Anticommuting sets for a multi-spin Ising model in a transverse field on an infinite decorated chain of three sites per cell

Each site has a spin ½ with Pauli matrices X, Y, Z, and a string is a product of these. H is the sum of h over all shifts of the site numbers by multiples of 3. Enclose the ground-state energy per cell, e₀, for
  (a) h = 2Z₁Z₂Z₄Z₅ − 3X₁ − 3X₂ − 2X₃
  (b) h = 2Z₁Z₂Z₄Z₅ − X₁ − X₂ − 4X₃
  (c) h = 3Z₁Z₂Z₄Z₅ − 4X₁ − 4X₂ − 4X₃

Bounds are rounded outwards (lower ones down, upper ones up). Percentages come from the rounded numbers as printed.

(a) Giving each term its own lowest eigenvalue, e₀ ≥ −10. After averaging the state over shifts, a string and its shifts have the same mean. These terms anticommute:
  Z₁Z₂Z₄Z₅ with X₁, X₂, X₄, X₅
A sum Σ aP of mutually anticommuting strings squares to Σ a², so it is at least −√(Σ a²). Splitting the terms into such groups,
  −3X₂ + 2Z₁Z₂Z₄Z₅ ≥ −√(9 + 4) = −√13
  −3X₁ − 2X₃ ≥ −5 (term by term)
and e₀ ≥ −5 − √13 ≥ −8.6056.

Putting a = ⟨P⟩ gives Σ⟨P⟩² ≤ 1 on any such set. These inequalities can be added with weights, even where the sets overlap. The weighted sets
  2 × {X₃}
  3 × {Z₁Z₂Z₄Z₅, X₁}
  3 × {Z₁Z₂Z₄Z₅, X₂}
add up to 6⟨Z₁Z₂Z₄Z₅⟩² + 3⟨X₁⟩² + 3⟨X₂⟩² + 2⟨X₃⟩² ≤ 8. By Cauchy–Schwarz, with each squared coupling divided by its coefficient in that sum,
  ⟨h⟩² ≤ 8·(4/6 + 9/3 + 9/3 + 4/2) = 208/3,
so e₀ ≥ −4√39/3 ≥ −8.3267.

For an upper bound, start from the state with X₁ = X₂ = X₃ = X₄ = X₅ = X₆ = 1, repeated every six sites. With c = cos θ and s = sin θ, U = exp(iθG/2) has U†PU = cP + i·sPG if P anticommutes with G. Apply U, with all its repeats, in turn for
  G = Z₄Z₅Y₇Z₈, c₁ = 40/41, s₁ = −9/41
  G = Y₁Z₂Z₄Z₅, c₂ = 40/41, s₂ = −9/41
Only products of the fixed strings have nonzero means in the starting state, so ⟨Z₁Z₂Z₄Z₅⟩ = c₁s₂ = −360/1681, ⟨X₁⟩ = ⟨X₂⟩ = ⟨X₄⟩ = ⟨X₅⟩ = c₁c₂ = 1600/1681, ⟨X₃⟩ = ⟨X₆⟩ = 1, ⟨Z₄Z₅Z₇Z₈⟩ = s₁c₂ = −360/1681. The terms of h and of its shift by 3 give e₀ ≤ [2·(−360/1681) − 3·(1600/1681) − 3·(1600/1681) − 2 + 2·(−360/1681) − 3·(1600/1681) − 3·(1600/1681) − 2]/2 ≤ −8.1392.

Hence −8.3267 ≤ e₀ ≤ −8.1392, a gap of 2.3% of the trial energy's depth below the spectrum's mean (at 0). A ring of 12 sites gives −8.173 (uncertified).

(b) Term by term, e₀ ≥ −8. Grouping the terms,
  −X₂ + 2Z₁Z₂Z₄Z₅ ≥ −√(1 + 4) = −√5
  −X₁ − 4X₃ ≥ −5 (term by term)
and e₀ ≥ −5 − √5 ≥ −7.2361.

The weighted sets
  3 × {X₃}
  1 × {Z₁Z₂Z₄Z₅, X₁}
  1 × {Z₁Z₂Z₄Z₅, X₂}
add up to 2⟨Z₁Z₂Z₄Z₅⟩² + ⟨X₁⟩² + ⟨X₂⟩² + 3⟨X₃⟩² ≤ 5. By Cauchy–Schwarz,
  ⟨h⟩² ≤ 5·(4/2 + 1 + 1 + 16/3) = 140/3,
so e₀ ≥ −6.8314.

For an upper bound, take these blocks side by side (unnormalized, with Z = 1 on ↑), repeated every six sites:
  |↑↑⟩ + 4|↑↓⟩ + 4|↓↑⟩ + |↓↓⟩ on sites 1 and 2, with ⟨X₁⟩ = ⟨X₂⟩ = 8/17, ⟨Z₁Z₂⟩ = −15/17
  |↑⟩ + |↓⟩ on site 3, with ⟨X₃⟩ = 1
  4|↑↑⟩ + |↑↓⟩ + |↓↑⟩ + 4|↓↓⟩ on sites 4 and 5, with ⟨X₄⟩ = ⟨X₅⟩ = 8/17, ⟨Z₄Z₅⟩ = 15/17
  |↑⟩ + |↓⟩ on site 6, with ⟨X₆⟩ = 1
A term's mean is the product of its parts' means in the blocks. The terms of h and of its shift by 3 give e₀ ≤ [2·(−15/17)·(15/17) − 8/17 − 8/17 − 4 + 2·(15/17)·(−15/17) − 8/17 − 8/17 − 4]/2 = −1878/289 ≤ −6.4982.

Hence −6.8314 ≤ e₀ ≤ −6.4982, a gap of 5.1% of the trial energy's depth below the spectrum's mean (at 0). A ring of 12 sites gives −6.613.

(c) Term by term, e₀ ≥ −15. Grouping the terms,
  −4X₂ + 3Z₁Z₂Z₄Z₅ ≥ −√(16 + 9) = −5
  −4X₁ − 4X₃ ≥ −8 (term by term)
and e₀ ≥ −13.

The weighted sets
  1 × {X₃}
  1 × {Z₁Z₂Z₄Z₅, X₁}
  1 × {Z₁Z₂Z₄Z₅, X₂}
add up to 2⟨Z₁Z₂Z₄Z₅⟩² + ⟨X₁⟩² + ⟨X₂⟩² + ⟨X₃⟩² ≤ 3. By Cauchy–Schwarz,
  ⟨h⟩² ≤ 3·(9/2 + 16 + 16 + 16) = 315/2,
so e₀ ≥ −3√70/2 ≥ −12.5500.

For an upper bound, start from the state with X₁ = X₂ = X₃ = X₄ = X₅ = X₆ = 1, repeated every six sites. Apply U, with all its repeats, in turn for
  G = Z₄Z₅Y₇Z₈, c₁ = 40/41, s₁ = −9/41
  G = Y₁Z₂Z₄Z₅, c₂ = 40/41, s₂ = −9/41
Then ⟨Z₁Z₂Z₄Z₅⟩ = c₁s₂ = −360/1681, ⟨X₁⟩ = ⟨X₂⟩ = ⟨X₄⟩ = ⟨X₅⟩ = c₁c₂ = 1600/1681, ⟨X₃⟩ = ⟨X₆⟩ = 1, ⟨Z₄Z₅Z₇Z₈⟩ = s₁c₂ = −360/1681. The terms of h and of its shift by 3 give e₀ ≤ [3·(−360/1681) − 4·(1600/1681) − 4·(1600/1681) − 4 + 3·(−360/1681) − 4·(1600/1681) − 4·(1600/1681) − 4]/2 ≤ −12.2569.

Hence −12.5500 ≤ e₀ ≤ −12.2569, a gap of 2.4% of the trial energy's depth below the spectrum's mean (at 0). A ring of 12 sites gives −12.295.